How densely can bosons fill a Landau level with some angular momenta forbidden?

Two species of bosons, in equal numbers, occupy one Landau level of the infinite plane, with magnetic length 1, and m is a pair's relative angular momentum. We bound the greatest filling ν, in particles per flux quantum, at which (a) no like pair has m = 0, and no unlike pair m = 1 or 2; (b) no like pair has m = 0 or 2, and no unlike pair m = 0, 2 or 3; (c) no like pair has m = 0, 2 or 4, and no unlike pair m = 2.

Ceilings on ν are rounded up, and ratios come from the printed numbers.

A particle has on average aₘ ≥ 0 partners of relative angular momentum m in its own species, and bₘ ≥ 0 in the other. The guiding centres Rⱼ have three nonnegative structure factors s = ⟨|Σⱼσⱼ exp(ik·Rⱼ)|²⟩/N, averaged over angles. In s₊, σ = 1 and the mean density's peak is removed; in s₋, σ = ±1 by species; and in sₓ, σ flips the species. With [f] = ∫s f exp(−x/2) dx, x = k² and Laguerre's Lₘ(x),

aₘ = ν − 2(−1)ᵐ + ([Lₘ]₊ + [Lₘ]₋)/2, bₘ = ν + ([Lₘ]₊ − [Lₘ]₋)/2, [Lₘ]ₓ = (−1)ᵐ(2 + bₘ).

The last relation holds because swapping a pair's labels is, by the statistics, swapping its positions. Likewise aₘ = 0 for odd m. A nonnegative function has a nonnegative moment, and adding amplitudes until only ν is left caps ν. Interval arithmetic proves each inequality for all x ≥ 0.

(a) a₀ = b₁ = b₂ = 0. Laughlin's Π(zᵢ − zⱼ)², with the species apart, reaches ν = 1/2.
W₊ = 0.8L₀ + 0.25L₁ + 0.1L₂ − 0.05L₃ = 1.1 − 0.3x − 0.05x²/2 + 0.05x³/6 ≥ 0
W₋ = 0.8L₀ − 0.05L₁ − 0.1L₂ − 0.05L₃ = 0.6 + 0.4x − 0.25x²/2 + 0.05x³/6 ≥ 0

x | 0.5 | 1 | 2 | 3.4 | 5 | 7 | 9.9 | 15
W₊ | 0.945 | 0.783 | 0.467 | 0.119 | 0.017 | 0.633 | 3.766 | 19.10
W₋ | 0.770 | 0.883 | 0.967 | 0.843 | 0.517 | 0.133 | 0.395 | 6.600

So 0 ≤ [W₊]₊ + [W₋]₋ = 3 − 2.2ν, and ν ≤ 1.3637.

(b) a₀ = a₂ = b₀ = b₂ = b₃ = 0. Laughlin's Π(zᵢ − zⱼ)⁴, with the species apart, reaches ν = 1/4.
W₊ = 0.4785L₀ + 0.0885L₁ + 0.3345L₂ + 0.1195L₃ − 0.003L₄ − 0.0185L₅ = 0.9995 − 1.0115x + 0.49x²/2 + 0.0775x³/6 − 0.0955x⁴/24 + 0.0185x⁵/120 ≥ 0
W₋ = 0.0575L₀ + 0.0295L₁ + 0.0165L₂ + 0.0065L₃ + 0.003L₄ − 0.0005L₅ = 0.1125 − 0.0915x + 0.049x²/2 − 0.0135x³/6 + 0.0005x⁴/24 + 0.0005x⁵/120 ≥ 0
Y = 0.115L₀ + 0.059L₁ + 0.033L₂ + 0.014L₃ + 0.006L₄ = 0.227 − 0.191x + 0.111x²/2 − 0.038x³/6 + 0.006x⁴/24 ≥ 0

x | 0.5 | 1 | 2 | 3.1 | 4 | 7 | 10 | 14.8
W₊ | 0.556 | 0.242 | 0.001 | 0.280 | 0.839 | 3.392 | 3.926 | 0.124
W₋ | 0.073 | 0.043 | 0.010 | 0.0004 | 0.004 | 0.021 | 0.023 | 0.789
Y | 0.145 | 0.085 | 0.020 | 0.003 | 0.010 | 0.037 | 0.034 | 1.020

So 0 ≤ [W₊]₊ + [W₋]₋ + [Y]ₓ + 0.018b₅ = 1.486 − 1.999ν, and ν ≤ 0.7434.

(c) a₀ = a₂ = a₄ = b₂ = 0. Halperin's state, with powers 6 (like) and 3 (unlike), reaches ν = 2/9.
W₊ = 0.42L₀ + 0.24L₁ + 0.175L₂ + 0.1L₃ + 0.06L₄ + 0.02L₅ − 0.005L₇ = 1.01 − 1.195x + 0.93x²/2 − 0.365x³/6 − 0.015x⁴/24 + 0.085x⁵/120 − 0.035x⁶/720 + 0.005x⁷/5040 ≥ 0
W₋ = W₊ ≥ 0

x | 0.5 | 1 | 1.6 | 2.2 | 4 | 6.3 | 7.9 | 10
W₊ | 0.521 | 0.219 | 0.042 | 0.0004 | 0.159 | 0.123 | 0.047 | 0.620

So 0 ≤ [W₊]₊ + [W₋]₋ = 1.2 − 2.02ν, and ν ≤ 0.5941.

Optimized ceilings on ν follow, first from the pair constraints up to a given m, and last with one group of them left out.

Constraints | (a) | (b) | (c) | Time
m ≤ 3 | 1.3140 | 1.0001 | – | 0.05 s
m ≤ 4 | – | – | 0.6667 | 0.08 s
m ≤ 5 | 1.3076 | 0.7353 | 0.6667 | 0.09 s
m ≤ 7 | 1.2563 | 0.7059 | 0.5804 | 0.1 s
m ≤ 11 | 1.2472 | 0.6871 | 0.5626 | 0.2 s
m ≤ 15 | 1.2453 | 0.6813 | 0.5555 | 0.3 s
m ≤ 19 | 1.2442 | 0.6805 | 0.5550 | 0.4 s
m ≤ 19 without the statistics' zeros | 1.3266 | 1.0001 | 1.4839 | –
m ≤ 19 without aₘ ≥ 0 | 1.2449 | 0.6924 | 0.5770 | –
m ≤ 19 without bₘ ≥ 0 | 1.2950 | 0.7538 | 0.5550 | –
m ≤ 19 without sₓ ≥ 0 | 1.2453 | 0.7244 | 0.5550 | –

So the greatest filling lies (a) between 1/2 and 1.2442, a ratio of 2.49; (b) between 1/4 and 0.6805, a ratio of 2.72; (c) between 2/9 and 0.5550, a ratio of 2.50. With pair constraints alone, the relaxations' optima begin with these uncertified amplitudes, where 0 means under 0.0005:

m | 0 | 1 | 2 | 3 | 4 | 5 | 6 | 7 | 8 | 9
(a) aₘ | 0 | 0 | 3.93 | 0 | 2.45 | 0 | 1.64 | 0 | 0.84 | 0
(a) bₘ | 1.74 | 0 | 0 | 5.97 | 0 | 0 | 0 | 0 | 0.77 | 2.88
(b) aₘ | 0 | 0 | 0 | 0 | 3.42 | 0 | 0.81 | 0 | 3.11 | 0
(b) bₘ | 0 | 2.28 | 0 | 0 | 1.70 | 0 | 0.43 | 0.74 | 1.53 | 0
(c) aₘ | 0 | 0 | 0 | 0 | 0 | 0 | 5.94 | 0 | 0 | 0
(c) bₘ | 1.11 | 0 | 0 | 0.06 | 1.53 | 0.0005 | 2.31 | 0.002 | 0.84 | 0.0006